Seven protons and nine neutrons in the 0g9/2 shell with pairing and a quadrupole force: bounds on the lowest T = 1 level

Seven protons and nine neutrons occupy one j = 9/2 orbit, a finite basis of 20 states, as in the simplest model of ⁹⁶Ag on a ⁸⁰Zr core. In MeV,
H = −1.5 n₀ − 0.88 n₁ − 0.65 n₂ − 0.35 n₃ − 0.02 n₄ + 0.29 n₅ + 0.48 n₆ + 0.48 n₇ + 0.18 n₈ − 0.55 n₉,
where n_J counts the pairs of angular momentum J = 0, …, 9 (isospin 1 for even J, 0 for odd). The pair energies are those of a quadrupole–quadrupole attraction, rounded, with a further 0.5 MeV of attraction for J = 0. Bound E, the lowest of the 70 levels with isospin T = 1 and any total spin I.

Bounds are rounded outwards (lower ones down, upper ones up), and the certificate's collected terms down. Gaps and percentages come from the printed numbers.

⟨H⟩ depends only on the mean n_J ≥ 0, so minimizing it under any conditions that every state obeys bounds E from below. There are 16·15/2 = 120 pairs, so E ≥ 120·(−1.5) = −180. Written as a sum over pairs, T² fixes Y = n₀ + n₂ + n₄ + n₆ + n₈ at T(T + 1)/2 + 3·16·14/8 = 85. These sum rules give −158.30, at n₀ = 85 and n₁ = 35.

The square of the rank-k multipole operator (k = 1, …, 9) can't be negative. Recoupled into pairs, it is G_k = 16 + 2 Σ R_k(J) n_J ≥ 0, with R_k(J) = −10(−1)^J{9/2 9/2 J; 9/2 9/2 k} (a 6j symbol). The isovector one (k ≥ 1) is G′_k = 48 + 2 (Σ_(J even) − 3 Σ_(J odd)) R_k(J) n_J ≥ 0. The four holes form pairs too. In a channel of w = 2J + 1 (singlet) or 3(2J + 1) (triplet) states, reordering the operators counts h_J = n_J + w(1 − 2·16/20) ≥ 0 of them, so n₀ ≥ 9/5, n₁ ≥ 9/5, n₂ ≥ 9, n₃ ≥ 21/5, n₄ ≥ 81/5, n₅ ≥ 33/5, n₆ ≥ 117/5, n₇ ≥ 9, n₈ ≥ 153/5 and n₉ ≥ 57/5. The SO(5) quasi-spin Casimir gives n₀ = [(16 − v)(10 − v)/4 + t(t + 1) − 2]/10 at seniority v and reduced isospin t. State counting allows (v, t) = (2, 1), (2, 0) and (4, 1), with n₀ = 14/5, 13/5 and 9/5, so n₀ ≤ 14/5.

Of these 29 inequalities the minimum violates 17. Each step imposes the violated one that raises the bound most. Only the closest runners-up are named, and bounds come from the unrounded minima.
1. G′₉ = 48 − (92378 n₀ + 226746 n₁ + 50388 n₂ + 81396 n₃ + 11628 n₄ + 11628 n₅ + 969 n₆ + 513 n₇ + 19 n₈ + 3 n₉)/46189 is −294 there. Imposing G′₉ ≥ 0 gives E ≥ −44.25, at n₀ ≈ 23.99, n₈ ≈ 61.01 and n₉ = 35. In its place, G₃ (which was −207) would give −76.44, G₉ (which was −97) would give −77.04 and n₀ ≤ 14/5 would give −88.43.
2. G₉ = 16 − (92378 n₀ − 75582 n₁ + 50388 n₂ − 27132 n₃ + 11628 n₄ − 3876 n₅ + 969 n₆ − 171 n₇ + 19 n₈ − n₉)/46189 is −32.0 there. Imposing G₉ ≥ 0 gives E ≥ −25.70, at n₀ ≈ 11.98, n₁ ≈ 4.89, n₈ ≈ 73.02 and n₉ ≈ 30.11. In its place, G′₁ (which was −116) would give −28.24, n₇ ≥ 9 would give −34.90 and n₆ ≥ 117/5 would give −36.83.
3. G′₂ = 48 + (66 n₀ − 174 n₁ + 43 n₂ − 69 n₃ + n₄ + 57 n₅ − 32 n₆ + 96 n₇ − 12 n₈ − 108 n₉)/33 is −78.9 there. Imposing G′₂ ≥ 0 gives E ≥ −12.97, at n₀ = 1.488, n₁ ≈ 4.86, n₄ ≈ 83.51, n₇ ≈ 11.45 and n₉ ≈ 18.69. In its place, n₇ ≥ 9 would give −16.43.
4. Imposing n₆ ≥ 117/5 gives E ≥ −2.96, at n₀ ≈ 4.58, n₁ ≈ 4.86, n₄ ≈ 57.02, n₆ = 117/5, n₇ ≈ 14.25 and n₉ ≈ 15.90. In its place, G₄ (which was −33) would give −10.85.
5. G₇ = 16 − (43758 n₀ − 5746 n₁ − 21216 n₂ + 11424 n₃ + 11288 n₄ − 19176 n₅ + 12597 n₆ − 4603 n₇ + 927 n₈ − 81 n₉)/21879 is −31.7 there. Imposing G₇ ≥ 0 gives E ≥ −2.61, at n₀ ≈ 0.140, n₁ ≈ 4.03, n₂ ≈ 9.24, n₄ ≈ 52.22, n₅ ≈ 16.68, n₆ = 117/5 and n₉ ≈ 14.29. In its place, n₂ ≥ 9 would give −2.72.
6. G₁ = 16 − (198 n₀ + 190 n₁ + 174 n₂ + 150 n₃ + 118 n₄ + 78 n₅ + 30 n₆ − 26 n₇ − 90 n₈ − 162 n₉)/99 is −67 there. Imposing G₁ ≥ 0 gives E ≥ −2.52, at n₀ ≈ 2.66, n₁ ≈ 4.86, n₂ ≈ 11.49, n₄ ≈ 22.47, n₆ = 117/5, n₇ ≈ 14.09, n₈ ≈ 24.99 and n₉ ≈ 16.06. In its place, n₈ ≥ 153/5 would give −2.53.
7. Imposing n₃ ≥ 21/5 gives E ≥ −2.47, at n₀ ≈ 2.67, n₁ ≈ 3.35, n₂ ≈ 12.41, n₃ = 21/5, n₄ ≈ 18.36, n₆ = 117/5, n₇ ≈ 12.80, n₈ ≈ 28.16 and n₉ ≈ 14.64. In its place, G′₁ (which was −51) would give −2.52.
8. G₃ = 16 − (6006 n₀ + 4550 n₁ + 2093 n₂ − 555 n₃ − 2429 n₄ − 2709 n₅ − 1120 n₆ + 1568 n₇ + 2940 n₈ − 1764 n₉)/3003 is −4.36 there. Imposing G₃ ≥ 0 gives E ≥ −2.16, at n₀ ≈ 6.67, n₁ ≈ 2.37, n₂ ≈ 6.23, n₃ = 21/5, n₄ ≈ 12.13, n₅ ≈ 16.10, n₆ = 117/5, n₈ ≈ 36.57 and n₉ ≈ 12.33. In its place, n₅ ≥ 33/5 would give −2.47.
9. Imposing n₀ ≤ 14/5 gives E ≥ −1.78, at n₀ = 14/5, n₁ ≈ 2.83, n₂ ≈ 11.44, n₃ = 21/5, n₄ ≈ 18.86, n₅ ≈ 2.30, n₆ = 117/5, n₇ ≈ 10.96, n₈ ≈ 28.50 and n₉ ≈ 14.72. In its place, n₇ ≥ 9 would give −1.85.
10. G′₁ = 48 − (198 n₀ − 570 n₁ + 174 n₂ − 450 n₃ + 118 n₄ − 234 n₅ + 30 n₆ + 78 n₇ − 90 n₈ + 486 n₉)/99 is −21 there. Imposing G′₁ ≥ 0 gives E ≥ −1.74, at n₀ = 14/5, n₁ ≈ 2.61, n₂ ≈ 12.30, n₃ = 21/5, n₄ ≈ 15.21, n₅ ≈ 7.04, n₆ = 117/5, n₇ ≈ 7.05, n₈ ≈ 31.29 and n₉ ≈ 14.10. In its place, n₅ ≥ 33/5 would give −1.74.
11. Imposing n₇ ≥ 9 gives E ≥ −1.09, at n₀ ≈ 2.620, n₁ ≈ 1.006, n₂ ≈ 11.839, n₃ ≈ 8.083, n₄ ≈ 16.048, n₅ ≈ 3.243, n₆ = 117/5, n₇ = 9, n₈ ≈ 31.093 and n₉ ≈ 13.669. In its place, n₄ ≥ 81/5 would give −1.16.
12. Imposing n₅ ≥ 33/5 gives E ≥ 0.53, at n₀ = 14/5, n₁ ≈ 2.22, n₂ ≈ 11.47, n₃ = 21/5, n₄ ≈ 16.17, n₅ = 33/5, n₆ = 117/5, n₇ = 9, n₈ ≈ 31.16 and n₉ ≈ 12.98. In its place, G′₅ (which was −9.2) would give −0.74.
13. Imposing n₄ ≥ 81/5 gives E ≥ 0.54, at n₀ = 14/5, n₁ ≈ 2.21, n₂ ≈ 11.45, n₃ = 21/5, n₄ = 81/5, n₅ = 33/5, n₆ = 117/5, n₇ = 9, n₈ ≈ 31.15 and n₉ ≈ 12.99.
Now all 29 hold, and G′₉, G′₂, G₇, G₃ and G′₁ are no longer tight. For a certificate, subtract the conditions with rounded multipliers, collect terms, and give all 120 pairs the lowest coefficient:
H ≥ H − 0.25132 G₉ − 0.55787 h₆ − 0.20848 G₁ − 0.70939 h₃ − 0.57099 (14/5 − n₀) − 1.3155 h₇ − 1.3243 h₅ − 0.30118 h₄ − 0.88173 (Y − 85)
≥ 107.48407 − 0.89114 n₀ − 0.89114 n₁ − 0.89115 n₂ − 0.89114 n₃ − 0.89115 n₄ − 0.89114 n₅ − 0.89116 n₆ − 0.89119 n₇ − 0.89116 n₈ − 0.89116 n₉
≥ 107.48407 − 120·0.89119 ≥ 0.54.
Leaving out one group at a time, the linear program falls to −3.64 without the hole pairs, to −0.23 without the odd-rank G_k and to 0.27 without seniority, and can spare the G′_k or the even-rank G_k.

Trial states in this sector bound E from above. The best T = 1 vector in 88 determinants (60 ms), with n_J ≈ 2.30, 2.06, 10.57, 4.78, 17.03, 6.74, 23.51, 9.05, 31.59, 12.37, gives E ≤ 2.32. The best vector's excess of 1.78 MeV over 0.54 comes from the certificate's terms (multiplier times value in the unrounded state), led by 0.25132·1.86 for G₉ (26%), 0.70939·0.575 for h₃ (23%), 0.57099·0.501 for (14/5 − n₀) (16%), 0.30118·0.828 for h₄ (14%) and 1.3243·0.140 for h₅ (10%).

For O of the form a†a†a† (T1) or a†a†a (T2), the three-body terms of O†O + OO† ≥ 0 cancel, which leaves 49 matrix conditions on the n_J, of size ≤ 10. Step 13 violates eleven, above all T2 at rank 9/2 and isospin 1/2. With all 49, a minimum (uncertified) has n_J ≈ 2.80, 2.37, 10.83, 4.20, 16.69, 6.60, 23.40, 9.00, 31.27, 12.83.
conditions | E ≥ | gap | time
sum rules | −158.30 | 6038% | <1 ms
linear program | 0.54 | 67% | 6 ms
+ T1 | 0.54 | 67% | 40 ms
+ T2 | 0.90 | 53% | 80 ms
Gaps to the upper bound are shares of the 2.66 MeV of binding below 4.98, the mean energy of all T = 1 states. So 0.90 ≤ E ≤ 2.32 MeV, with the lower bound from the T2 row, whose own certificate isn't printed.

With seven protons, other numbers of neutrons and the least isospin that each allows, the two lower bounds and the upper one are:
neutrons | levels | linear program | + T1, T2 | E ≤
7 | 294 | −4.75 | −3.67 | −1.92
8 | 210 | −2.46 | −1.92 | −0.73
9 | 70 | 0.54 | 0.90 | 2.32
10 | 10 | 3.82 | 3.92 | 4.61
The second difference E(8) + E(10) − 2E(9) is therefore between −2.64 and 2.08 MeV. Its sign is left open.